Levels of a hybrid string potential for charmonium, bounded by its classical partition function

In the continuum in three dimensions, H = −0.625∇² + V(r), in GeV and GeV⁻¹, for two quarks of mass 1.6, with V(r) = √(1.25 + 0.04r²) + 0.05/r. Bound the lowest level E for ℓ = 0, 1, 2, 5, 6, 9 and 10, from integrals of the Boltzmann factor e^(−tV). Errors, in brackets, are relative to the kinetic energy.

Bounds are rounded outwards (lower ones down, upper ones up). Errors come from the printed numbers, unless stated otherwise.

Dividing out r^ℓ makes each of these levels a ground state in D = 3 + 2ℓ dimensions. There the classical partition function is Z = cJ/(0.625t)^(D/2), with J = ∫r^(D−1) e^(−tV) dr and c = 2^(1−D)/Γ(D/2). Golden–Thompson gives e^(−tE) ≤ Z for every t (Symanzik's bound). One can instead bound the kinetic energy by the density's entropy (log-Sobolev), and then use Gibbs' variational principle. That raises the bound to E ≥ (D ln(e/2) − ln Z)/t, which is exact for an oscillator. For comparison, Hardy's inequality gives E ≥ min[V + 0.15625(D − 2)²/r²]. From above, ψ = e^(−tV/2) has the energy ⟨V⟩ + 0.15625t²⟨V′²⟩, where V′ = 0.05(8r/√(125 + 4r²) − 1/r²). Integrals are enclosed in interval arithmetic, and errors are measured from the middle of a validated node count's interval.

For ℓ = 0, D = 3, c = 1/(2√π) and 1.441277 < E < 1.441278, with a kinetic energy near 0.138.
- Hardy's inequality gives the minimum of V + 0.15625/r², at r ≈ 1.9, so E ≥ 1.25 (139%).
- Symanzik, at t = 15: J ≈ 1.259×10⁻⁷ and ln Z ≈ −20.510, so E ≥ 1.367 (54%).
- Log-Sobolev, at t = 10.8: J ≈ 0.00002725590, so tE is at least about 0.920558 + 14.640066, and E ≥ 1.44079 (0.35%). Numerically, Gibbs' step causes 91% of the unrounded error.
- The trial state, at t = 10: ⟨V⟩ ≈ 1.31523 and ⟨V′²⟩ ≈ 0.008670470, so E ≤ 1.4508 (6.9%).

The log-Sobolev bound in the other sectors:
ℓ | c | t | J | ln Z | lower
1 | 1/(12√π) | 11 | 0.0002109295 | −16.340987 | 1.62502 (0.18%)
2 | 1/(120√π) | 11.3 | 0.002321666 | −18.267124 | 1.80664 (0.24%)
5 | 1/(665280√π) | 12.2 | 16.8653 | −24.35938 | 2.3236 (0.32%)
6 | 1/(17297280√π) | 12.5 | 477.818 | −26.48713 | 2.4871 (0.33%)
9 | 1/(670442572800√π) | 13.4 | 2.31546×10⁷ | −33.16100 | 2.9555 (0.33%)
10 | 1/(28158588057600√π) | 13.6 | 1.29177×10⁹ | −35.17272 | 3.1051 (0.32%)

The other two lower bounds, the trial state's upper bound, and the true level with its uncertified kinetic energy:
ℓ | Hardy | Symanzik | trial state | E between | ⟨T⟩
1 | 1.440 (81%) | 1.503 (54%) | 1.6271 (0.74%) | 1.625419 and 1.625420 | 0.228
2 | 1.631 (57%) | 1.640 (54%) | 1.8097 (0.75%) | 1.807375 and 1.807376 | 0.311
5 | 2.168 (30%) | 2.035 (54%) | 2.3306 (0.99%) | 2.32530 and 2.32531 | 0.533
6 | 2.337 (25%) | 2.162 (55%) | 2.4952 (1.0%) | 2.48910 and 2.48911 | 0.600
9 | 2.819 (18%) | 2.527 (55%) | 2.9662 (1.0%) | 2.95807 and 2.95808 | 0.787
10 | 2.972 (16%) | 2.644 (55%) | 3.1164 (1.0%) | 3.10780 and 3.10781 | 0.845

Hardy beats Symanzik for ℓ = 5, 6, 9 and 10, but never beats log-Sobolev here.